Cutting a C₂₄H₁₈ hydrocarbon with four hexagons into fragments: lower bounds in the Hubbard model

The molecule is C₂₄H₁₈, with the SMILES C=Cc1cc(C=Cc2ccccc2)cc2cc3ccccc3cc12. Its 24 carbons, numbered in that order, have one π orbital each, and the 27 bonds are 1–2–…–13, 14–15–…–24, 3–24, 5–14, 8–13, 15–24 and 17–22. The Hamiltonian is H = −t Σ hᵢⱼ + U Σ nᵢ↑nᵢ↓, where hᵢⱼ = Σσ (c†ᵢσ cⱼσ + h.c.) hops along a bond. Here t = 1 and U = 2, so energies are in units of t.

We bound E₀, the lowest energy of this finite lattice model with 24 π electrons, using interacting pieces of at most six atoms.

Bounds are rounded outwards (lower ones down, upper ones up), unless marked “about”. Gaps and percentages come from the printed numbers.

From above, the best determinant found, which breaks spin symmetry with |n↑ − n↓| up to 0.40, gives −20.670 and a matrix-product state of bond dimension 300 gives E₀ ≤ −22.297, with a hopping energy of −31.0. For a lower bound, put xᵢ = nᵢ − 1 and qᵢ = xᵢ²/2. Since Σxᵢ = 0, the on-site terms equal 2Σqᵢ. If H is cut into pieces, E₀ is at least the sum of their lowest eigenvalues, each taken over all electron numbers N and spins S (Anderson's bound).

Start with the bonds. Each term is shared equally among those of the 27 pieces that contain it. Like pieces share a row.

piece | how many | N, S | energy ≥
−h₁₂ + 2q₁ + q₂ | 1 | 2, 0 | −1.3861
−h₂₃ + q₂ + (2/3)q₃ | 15 | 2, 0 | −1.6263
−h₃,₂₄ + (2/3)(q₃ + q₂₄) | 3 | 2, 0 | −1.6943
−h₆₇ + q₆ + q₇ | 8 | 2, 0 | −1.5616

So E₀ ≥ −1.3861 − 15×1.6263 − 3×1.6943 − 8×1.5616 = −43.3563. The pieces' ground states disagree: ⟨q₂⟩ is 0.162 in {1, 2} but 0.199 in {2, 3} (the symmetry-averaged trial state has 0.165). Moving a little of a term to the piece where it contributes the higher energy raises the sum.

The next table tunes the shares, then adds a free-electron piece that spans the whole graph (its minimum is −Σ|one-electron levels|), and then lets overlapping pieces trade terms Sᵢ·Sⱼ, xᵢxⱼ and longer hops that cancel in the sum. A piece that lies inside a larger one is dropped. A linking piece is a bond that those rings miss, with its neighbours if that makes at most six.

pieces | how many | atoms in each | equal | tuned | free piece | trades | gap/hopping energy | seconds
bonds | 27 | 2 | −43.36 | −43.32 | −29.59 | −29.59 | 24% | 6.1
stars (an atom and its neighbours) | 23 | 3–4 | −27.35 | −25.14 | −25.05 | −24.94 | 8.5% | 11
connected triples | 37 | 3 | −29.78 | −28.10 | −26.13 | −26.05 | 12% | 18
hexagons with linking pieces | 8 | 4–6 | −26.18 | −25.29 | −24.55 | −24.06 | 5.7% | 28
connected sets of four | 57 | 4 | −29.94 | −24.92 | −24.83 | −23.93 | 5.3% | 87
bonds with all their neighbours | 26 | 4–6 | −27.45 | −24.62 | −24.54 | −23.26 | 3.1% | 63

For the bonds with all their neighbours, the three steps remove 55%, 2% and 25% of the equal shares' gap. The connected sets of four end above the hexagons with linking pieces, although the latter have up to six atoms. Without the free piece, the tuned bonds do worse than simply dropping U, which gives about −32.65.

Here is a whole certificate on the hexagons with linking pieces, with the shares from the column “free piece” rounded. One piece is left with no terms. A piece's slack is its mean in the trial state less its bound.

piece | copies | N, S | energy ≥ | slack
−h₁₂ − 0.9h₂₃ − 0.5(h₃₄ + h₃,₂₄) + 2(q₁ + q₂) + 2.1q₃ + 0.4(q₄ + q₂₄) | 1 | 5, 1/2 | −2.483 | 0.183
−0.2h₃₄ − 0.3(h₄₅ + h₅,₁₄) − 0.4h₁₄,₁₅ − 0.1h₁₅,₂₄ − 0.1q₃ + 1.2q₄ + 0.3q₅ + 1.9q₁₄ + q₁₅ + 0.1q₂₄ | 1 | 6, 0 | −0.946 | 0.293
−0.4(h₄₅ + h₅,₁₄) − 0.7h₅₆ − 0.5h₆₇ + 0.4(q₄ + q₇) + 1.7q₅ + 1.9q₆ + 0.1q₁₄ | 1 | 5, 1/2 | −1.638 | 0.196
−0.3h₆₇ − 0.8h₇₈ − 0.7(h₈₉ + h₈,₁₃) + 0.1(q₆ + q₉ + q₁₃) + 1.6q₇ + 2.2q₈ | 1 | 5, 1/2 | −2.171 | 0.201
−0.2(h₈₉ + h₈,₁₃) − 0.9(h₉,₁₀ + h₁₂,₁₃) − (h₁₀,₁₁ + h₁₁,₁₂) − 0.2q₈ + 1.9(q₉ + q₁₃) + 2(q₁₀ + q₁₁ + q₁₂) | 1 | 6, 0 | −3.634 | 0.096
−0.4(h₁₅,₁₆ + h₁₆,₁₇ + h₂₂,₂₃) − 0.3h₁₅,₂₄ − 0.2h₁₇,₂₂ − 0.5h₂₃,₂₄ + q₁₅ + 2(q₁₆ + q₂₃) + 0.8q₁₇ + 0.9q₂₂ + 1.5q₂₄ | 1 | 6, 0 | −1.440 | 0.526
−0.5(h₁₇,₁₈ + h₂₁,₂₂) − 0.1h₁₇,₂₂ − (h₁₈,₁₉ + h₁₉,₂₀) − 0.9h₂₀,₂₁ + 1.2q₁₇ + 2(q₁₈ + q₁₉ + q₂₀ + q₂₁) + 1.1q₂₂ | 1 | 6, 0 | −3.279 | 0.293
−0.1(h₂₃ + h₈₉ + h₈,₁₃ + h₉,₁₀ + h₁₂,₁₃ + h₂₀,₂₁) − 0.3(h₃₄ + h₄₅ + h₅₆ + h₅,₁₄) − 0.5(h₃,₂₄ + h₁₇,₁₈ + h₂₁,₂₂ + h₂₃,₂₄) − 0.2(h₆₇ + h₇₈) − 0.6(h₁₄,₁₅ + h₁₅,₁₆ + h₁₅,₂₄ + h₁₆,₁₇ + h₂₂,₂₃) − 0.7h₁₇,₂₂ | 1 | free | −9.028 | 0.534

So E₀ ≥ −2.483 − 0.946 − 1.638 − 2.171 − 3.634 − 1.440 − 3.279 − 9.028 = −24.619. The slacks add up to 2.322, which is this certificate's gap, and 23% of that lies in the free piece. The best entry in the table of all the cuts gives −23.26 ≤ E₀ ≤ −22.297.